Certifying the spin gap of an acyclic C₁₂H₁₄ dication in the extended Hubbard model

The neutral parent is C₁₂H₁₄, with the SMILES [CH2]C([CH2])=CC=CC=CC=CC=C. Its 12 carbons, numbered in that order, have one π orbital each, and the 11 bonds are 1–2–3, 4–5–…–12 and 2–4. The Hamiltonian is H = −t Σ hᵢⱼ + U Σ nᵢ↑nᵢ↓ + V Σ (nᵢ − 1)(nⱼ − 1), where hᵢⱼ = Σσ (c†ᵢσ cⱼσ + h.c.) hops along a bond. Here t = 1, U = 6 and V = 1.5 on the bonds, so energies are in units of t.

For 10 π electrons in this finite lattice model, E(S) is the lowest energy with total spin S. Which spin lies lowest, and by how much?

Bounds are rounded outwards (lower ones down, upper ones up). Gaps and ratios come from the rounded numbers.

The Hückel levels are ±1.9796, ±1.8193, ±1.5115, ±1.0813, ±0.5635 and 0 (twice), so 10 free electrons close a shell below a gap of 0.5635. The table has the first four of the six possible spins.

S | multiplets | free electrons | E(S) ≤ (Lanczos vector)
0 | 169,884 | −13.91 | −8.1442
1 | 283,140 | −13.35 | −8.1120
2 | 141,570 | −12.27 | −7.5841
3 | 30,030 | −10.19 | −6.5737

The trial states suggest Δ = E(1) − E(0) ≈ 0.0322, but a positive lower bound on Δ needs a lower bound on E(1) above −8.1442. We minimize ⟨H⟩ over moments for which ⟨A†B⟩ is a positive semidefinite matrix, and verify the dual solution in interval arithmetic. The sector enters as ⟨A†Z⟩ = 0 for Z = Σnᵢ − 10 and the total Sᶻ − S and S⁺, which annihilate a multiplet's top state. Moments are averaged over the symmetry (1↔3). Rung 0 draws A and B from 1, cᵢσ, nᵢ, nᵢ↑nᵢ↓, cᵢ↑cᵢ↓ and the spins Sᵢ, and each later rung adds a family, all together with adjoints, spin-rotated images and i ↔ j.

rung | added | moments | seconds | E(0) ≥ | E(1) ≥ | Δ ≥ | Δ ≤
0 | – | 413 and 758 | 1.0 | −15.2118 | −15.0161 | −6.8719 | 7.0998
1 | nᵢ↓cᵢ↑ on the 12 atoms | 580 and 1092 | 1.6 | −11.9966 | −11.7761 | −3.6319 | 3.8846
2 | c†ᵢσ cⱼσ′ and cᵢσ cⱼσ′ on the 11 bonds | 1190 and 2728 | 17 | −9.8386 | −9.5964 | −1.4522 | 1.7266
3 | Sᶻᵢcⱼ↑ + S⁻ᵢcⱼ↓ on the 11 bonds | 1699 and 3746 | 39 | −9.5699 | −9.4057 | −1.2615 | 1.4579

No rung proves Δ > 0: the last leaves 1.2937 between the bounds on E(1), which is 40 times the expected gap. The differences of each rung's two lower bounds, 0.2205, 0.2422 and 0.1642 from rung 1 on, are only estimates. At rung 1, a rotation-invariant mixture with only ⟨S²⟩ ≥ 2 has 580 moments and gives E(1) ≥ −11.9966, a loss of 0.2205. Keeping Sᶻ = 1 but dropping the condition on S⁺ gives −11.7761, with no loss at these digits.

Some uncertified moments at rung 3, beside the symmetry-averaged trial states', are:

moment | S = 0, optimum | S = 0, trial | S = 1, optimum | S = 1, trial
⟨Sᶻ₁⟩ | 0.000 | 0.000 | 0.246 | 0.346
⟨Sᶻ₂⟩ | 0.000 | 0.000 | 0.0001 | −0.071
⟨Sᶻ₄⟩ | 0.000 | 0.000 | 0.052 | 0.044
⟨Sᶻ₅⟩ | 0.000 | 0.000 | 0.056 | 0.094
⟨Sᶻ₆⟩ | 0.000 | 0.000 | 0.034 | −0.077
⟨Sᶻ₇⟩ | 0.000 | 0.000 | 0.068 | 0.155
⟨Sᶻ₈⟩ | 0.000 | 0.000 | 0.024 | −0.063
⟨Sᶻ₉⟩ | 0.000 | 0.000 | 0.068 | 0.075
⟨h₁₂⟩ | 0.978 | 1.022 | 0.890 | 0.863
⟨h₂₄⟩ | 0.805 | 0.762 | 0.876 | 0.964
⟨h₄₅⟩ | 1.056 | 1.182 | 1.028 | 1.031
⟨h₅₆⟩ | 0.967 | 0.794 | 0.975 | 1.036
⟨h₆₇⟩ | 1.005 | 1.119 | 0.985 | 0.962
⟨h₇₈⟩ | 0.982 | 0.946 | 0.984 | 0.941
⟨h₈₉⟩ | 0.996 | 1.064 | 0.991 | 1.056
⟨h₉,₁₀⟩ | 0.981 | 1.099 | 0.963 | 1.030
electrons per orbital at −1.0813 | 1.607 | 1.650 | 1.527 | 1.663
electrons per orbital at −0.5635 | 1.114 | 1.496 | 1.073 | 0.986
electrons per orbital at 0.0000 | 0.611 | 0.332 | 0.670 | 0.628
electrons per orbital at 0.5635 | 0.224 | 0.266 | 0.256 | 0.189

For other values of V the first rungs give these lower bounds on Δ.

V | E(0) ≤ | E(1) ≤ | difference | rung 1 | rung 2
0 | −7.140 | −7.164 | −0.024 | −1.754 | −1.179
0.75 | −7.557 | −7.559 | −0.002 | −2.661 | −1.312
3 | −10.983 | −10.274 | 0.709 | −5.529 | −0.819
6 | −37.925 | −31.770 | 6.155 | 0.039 | 5.484